CH₃ torsion in methyl hypofluorite: the A–E splitting

The CH₃ group of methyl hypofluorite (SMILES COF) turns about its C–O bond. In cm⁻¹, on 2π-periodic functions,

H = −6.48 d²/dφ² + V, V = 1215(1 − cos 3φ)/2 − 2(1 − cos 6φ)/2.

V was fitted to CCSD(T)/def2-TZVPP energies along a relaxed scan, and F = 6.48 comes from the reduced moment of inertia; the rounded numbers define H.

H mixes the waves exp(imφ) only within a class of m modulo 3. Let E_A and E_E be the lowest levels for m ≡ 0 and m ≡ 1, and bound δ = E_E − E_A. All claims are about this model, not about experiment.

Bounds, including derived ones, are rounded outwards (lower ones down, upper ones up). Widths, ratios and the difference of two Ritz values come from the printed numbers.

With c = cos 3φ, V = 605.5 − 607.5c + 2c² ≥ 0. The positive function exp(bc) has local energy Hψ/ψ = V + 58.32(bc − b²(1 − c²)). At b = 2.15 that is 335.9158 − 482.112c + 271.5842c², least at c = 0.888, so by Barta's inequality both levels are at least 121.95.

In plane waves the diagonal is 6.48m² + 606.5, and m is coupled to m ± 3 by −303.75 and to m ± 6 by 0.5. For E_E keep the 5 waves m = −5, −2, 1, 4, 7, whose diagonal entries are 768.5, 632.42, 612.98, 710.18, 924.02. The lowest eigenvector of this block is about (0.271, 0.560, 0.635, 0.427, 0.165), and gives E_E ≤ 141.4.

Since V ≥ 0 and E_E ≤ 141.4, on the omitted waves H − E_E is at least the diagonal matrix 6.48m² − 141.4, which is 273.32 at m = −8, 506.6 at m = 10, 642.68 at m = −11 and 953.72 at m = 13, and larger beyond. Eliminating them (a Schur complement) therefore takes at most Σₘ H_am H_mb/(6.48m² − 141.4) from the block, as a matrix in a and b. The corners lose 303.75²/273.32 + 0.5²/642.68 = 337.57 at m = −5 and 303.75²/506.6 + 0.5²/953.72 = 182.12 at m = 7; the off-diagonal entries beside them lose −0.556 and −0.300, and the diagonal loses 0.000915 at m = −2 and 0.000493 at m = 4. With 88.3 subtracted from its diagonal, the lowered block has the positive pivots 342.6, 275.8, 191.1, 140.9, 3.7. So E_E ≥ 88.3.

Keeping more waves of least |m| in each class gives (fewer than 3 do not bound δ, and are left out):

waves | E_A | E_E | δ | width/final δ | time
3 | [−2698, 206] | ≤ 210.3 | no bound | – | 5 ms
5 | [108.4, 139.3] | [88.3, 141.4] | [−51, 33] | 2700000 | 20 ms
7 | [128.3, 129.8] | [127.8, 130.1] | [−2.0, 1.8] | 120000 | 30 ms
9 | [128.958, 129.000] | [128.945, 129.022] | [−0.06, 0.07] | 4200 | 50 ms
11 | [128.97138, 128.97208] | [128.9711, 128.9728] | [−0.0010, 0.0015] | 81 | 70 ms
13 | [128.9715405, 128.9715476] | [128.971569, 128.971587] | [2.1×10⁻⁵, 4.7×10⁻⁵] | 0.84 | 100 ms
15 | [128.971541820, 128.971541863] | [128.97157267, 128.97157280] | [3.080×10⁻⁵, 3.098×10⁻⁵] | 0.0058 | 100 ms
17 | [128.97154182626, 128.97154182644] | [128.97157269031, 128.97157269088] | [3.086387×10⁻⁵, 3.086462×10⁻⁵] | 2.4×10⁻⁵ | 100 ms

With 3 waves the omitted floor, 162 at |m| = 5, is not above the rounded upper bound 210.3, so E_E has no Schur bound. Barta's bound misses E_A by 7.0, or 230000 times δ, and the Schur bound overtakes it with 7 waves. The two levels' brackets separate with 13 waves. The difference of two Ritz values is no bound: with 11 waves it is 0.00072. For methyl hypofluorite the splitting is 925.27 to 925.30 kHz, 4.76×10⁻⁶ of the free rotor's value 6.48 cm⁻¹.

Changing one thing at a time:

change | waves | E_A | δ | lower end/3.086387×10⁻⁵
CD₃ (F = 3.85) | 21 | [100.07, 100.08] | [1.210×10⁻⁷, 1.211×10⁻⁷] | 0.00392
CT₃ (F = 2.96) | 25 | [87.992, 87.993] | [4.103×10⁻⁹, 4.104×10⁻⁹] | 0.000133
cos 6φ term dropped | 17 | [129.34, 129.35] | [3.04677×10⁻⁵, 3.04687×10⁻⁵] | 0.987
coefficient 1215 lowered to 1000 | 17 | [116.57, 116.58] | [0.0001443, 0.0001444] | 4.68
coefficient 1215 raised to 1400 | 19 | [138.77, 138.78] | [9.009×10⁻⁶, 9.010×10⁻⁶] | 0.292

Without the term in cos 6φ H is Mathieu's operator with q = 1215/58.32 ≈ 20.8333. The deep-well formula 349.92·√(2/π)·q^(3/4)·exp(−4√q) gives 3.205×10⁻⁵, which is 1.05 times the certified 3.04677×10⁻⁵.

Gaps and ratios use the printed bounds unless stated. Intermediate decimals and uncertified values are each rounded from full precision. The final splitting is the row with 17 waves.